How many s, p, d, f and g electrons does Au⁹⁺ have?

The gold ion Au⁹⁺ has 70 electrons and a fixed nucleus, with H = Σᵢ(−½∇ᵢ² − 79/rᵢ) + W (continuum, nonrelativistic, atomic units), where W sums 1/rᵢⱼ over 2415 pairs. Let n count the electrons with orbital angular momentum l. Bound ⟨n⟩ in an exact ground state, of energy E.

Bounds are rounded outwards (lower ones down, upper ones up). The gap and percentages come from the printed numbers.

The Hartree–Fock determinant [Xe] 4f¹⁴ 5d² ³F gives E ≤ −17843. So for any number t, a lower bound L on H + tn gives, in the ground state, t⟨n⟩ ≥ L − E ≥ L + 17843. Smearing the 70 electrons to Gaussians of width s lowers their repulsion, and their difference from a screening charge (charges q shaped like exp(−r²/a²)) has a positive Coulomb energy. Dropping that square gives Onsager's inequality W ≥ Σᵢu(rᵢ) − D, with u(r) = maxₛ[Σq erf(r/√(a² + s²))/r − 1/(√(2π)s)] and D = ΣΣqq′/√(π(a² + a′²)). That leaves independent electrons, whose lowest levels we add up. At t = 0, (q, a) = (3.7, 0.027), (14.4, 0.098), (30.9, 0.3), (20.7, 0.71) gives D ≤ 6694.80 (the unrounded sum of self-energies near 202, 844, 1270, 241 and cross terms near 591, 428, 122, 1591, 469, 936). At a few radii, with one term for each Gaussian and the smeared electron's self-energy last, adding the terms as rounded:

r | best s | u(r) | screened charge 79 − ru
0.01 | 0.014 | 132 + 164 + 116 + 33 − 28 = 417 | 74.8
0.03 | 0.018 | 100 + 158 + 116 + 33 − 22 = 385 | 67.5
0.1 | 0.038 | 36.9 + 118.3 + 111.2 + 32.6 − 10.5 = 288.5 | 50.2
0.3 | 0.090 | 12.3 + 47.9 + 84.9 + 30.8 − 4.4 = 171.5 | 27.6
1 | 0.32 | 3.70 + 14.40 + 30.86 + 19.26 − 1.25 = 66.97 | 12.0
3 | 1.2 | 1.23 + 4.80 + 10.29 + 6.88 − 0.33 = 22.87 | 10.4

Lower bounds on the filled levels of −½∇² − 79/r + u are 1s² −2718.36, 2s² −463.07, 2p⁶ −447.10, 3s² −114.51, 3p⁶ −106.63, 3d¹⁰ −91.50, 4s² −29.67, 4p⁶ −26.17, 4d¹⁰ −19.63, 4f¹⁴ −10.76, 5s² −9.29, 5p⁶ −8.06, 5d² −5.94, so E ≥ −11471.38 − 6694.80 ≥ −18167. That gap, 324 or 1.8% of the upper bound's size, gets divided by t, so t can't be small, while a large t distorts the atom.

The term tn shifts every level of one l by t, so t > 0 bounds the count from below and t < 0 from above. Each time the screening is refitted and the levels are refilled. An l that the determinant leaves empty is only lowered. The table has the best t tried from a round series, and, if that gives information, a smaller and a larger one.

l | t | L | count
s | 150 | −17288 | ≥ 3.7
s | 300 | −16688 | ≥ 3.8
s | 700 | −15550 | ≥ 3.2
s | −15 | −18387 | ≤ 36.3
s | −30 | −18739 | ≤ 29.9
s | −70 | −20154 | ≤ 33.1
p | 50 | −17413 | ≥ 8.6
p | 100 | −16813 | ≥ 10.3
p | 200 | −16134 | ≥ 8.5
p | −15 | −18590 | ≤ 49.8
p | −30 | −19171 | ≤ 44.3
p | −70 | −21135 | ≤ 47.1
d | 50 | −17473 | ≥ 7.4
d | 100 | −16978 | ≥ 8.6
d | 200 | −16885 | ≥ 4.7
d | −20 | −18826 | ≤ 49.2
d | −50 | −20199 | ≤ 47.2
d | −100 | −22798 | ≤ 49.6
f | 3000 | −18032 | ≥ −0.1 (no information)
f | −15 | −18482 | ≤ 42.6
f | −30 | −18928 | ≤ 36.2
f | −70 | −20557 | ≤ 38.8
g | −15 | −18263 | ≤ 28.0
g | −30 | −18592 | ≤ 25.0
g | −70 | −20077 | ≤ 32.0

With the p levels raised by 100, (q, a) = (3.4, 0.026), (13.6, 0.094), (29.7, 0.28), (22.7, 0.82) gives D ≤ 6359.33 and, per electron, the lower bounds 1s² −2726.57, 2s² −469.89, 2p⁶ −354.19, 3s² −120.40, 3d¹⁰ −97.55, 4s² −34.32, 4d¹⁰ −24.24, 4f¹⁴ −15.35, 3p⁶ −12.59, 5s² −11.31, 5d¹⁰ −7.52, 6s² −5.01, 5f² −4.71, so H + tn ≥ −10453.10 − 6359.33 ≥ −16813. Compared with t = 0, the filling has 8 more in 5d, 2 more in 5f and 2 more in 6s, with 6 fewer in 4p and 6 fewer in 5p. Hence the p count is ≥ (−16813 + 17843)/100 ≥ 10.3.

With the d levels lowered by 50, (q, a) = (3.7, 0.028), (16.2, 0.1), (21.9, 0.31), (26.3, 1.3) gives D ≤ 5185.05 and, per electron, the lower bounds 1s² −2750.68, 2s² −494.01, 2p⁶ −477.94, 3d¹⁰ −172.32, 3s² −144.91, 3p⁶ −137.18, 4d¹⁰ −92.86, 5d¹⁰ −67.29, 6d¹⁰ −57.47, 7d¹⁰ −53.87, 4s² −52.70, so H + tn ≥ −15013.42 − 5185.05 ≥ −20199. Compared with t = 0, the filling has 8 more in 5d, 10 more in 6d and 10 more in 7d, with 6 fewer in 4p, 14 fewer in 4f, 2 fewer in 5s and 6 fewer in 5p. Hence the d count is ≤ (−20199 + 17843)/(−50) ≤ 47.2.

With the g levels lowered by 30, (q, a) = (4.2, 0.028), (17.4, 0.11), (26.2, 0.35), (21.1, 1.1) gives D ≤ 5781.51 and, per electron, the lower bounds 1s² −2734.85, 2s² −481.69, 2p⁶ −465.52, 3s² −132.57, 3p⁶ −124.73, 3d¹⁰ −109.91, 4s² −42.77, 4p⁶ −39.27, 5g¹⁸ −34.77, 4d¹⁰ −32.86, 6g⁶ −32.54, so H + tn ≥ −12809.68 − 5781.51 ≥ −18592. Compared with t = 0, the filling has 18 more in 5g and 6 more in 6g, with 14 fewer in 4f, 2 fewer in 5s, 6 fewer in 5p and 2 fewer in 5d. Hence the g count is ≤ (−18592 + 17843)/(−30) ≤ 25.0.

Taking the best rows, and that each count lies between 0 and 70:

l | determinant | certified
s | 2 + 2 + 2 + 2 + 2 | 3.8 to 29.9
p | 6 + 6 + 6 + 6 | 10.3 to 44.3
d | 10 + 10 + 2 | 8.6 to 47.2
f | 14 | 0.0 to 36.2
g | 0 | 0.0 to 25.0

The lower bounds account for 22.7 of the 70 electrons, or 32%. The table shows a positive mean count for s, p and d, and leaves that open for f and g.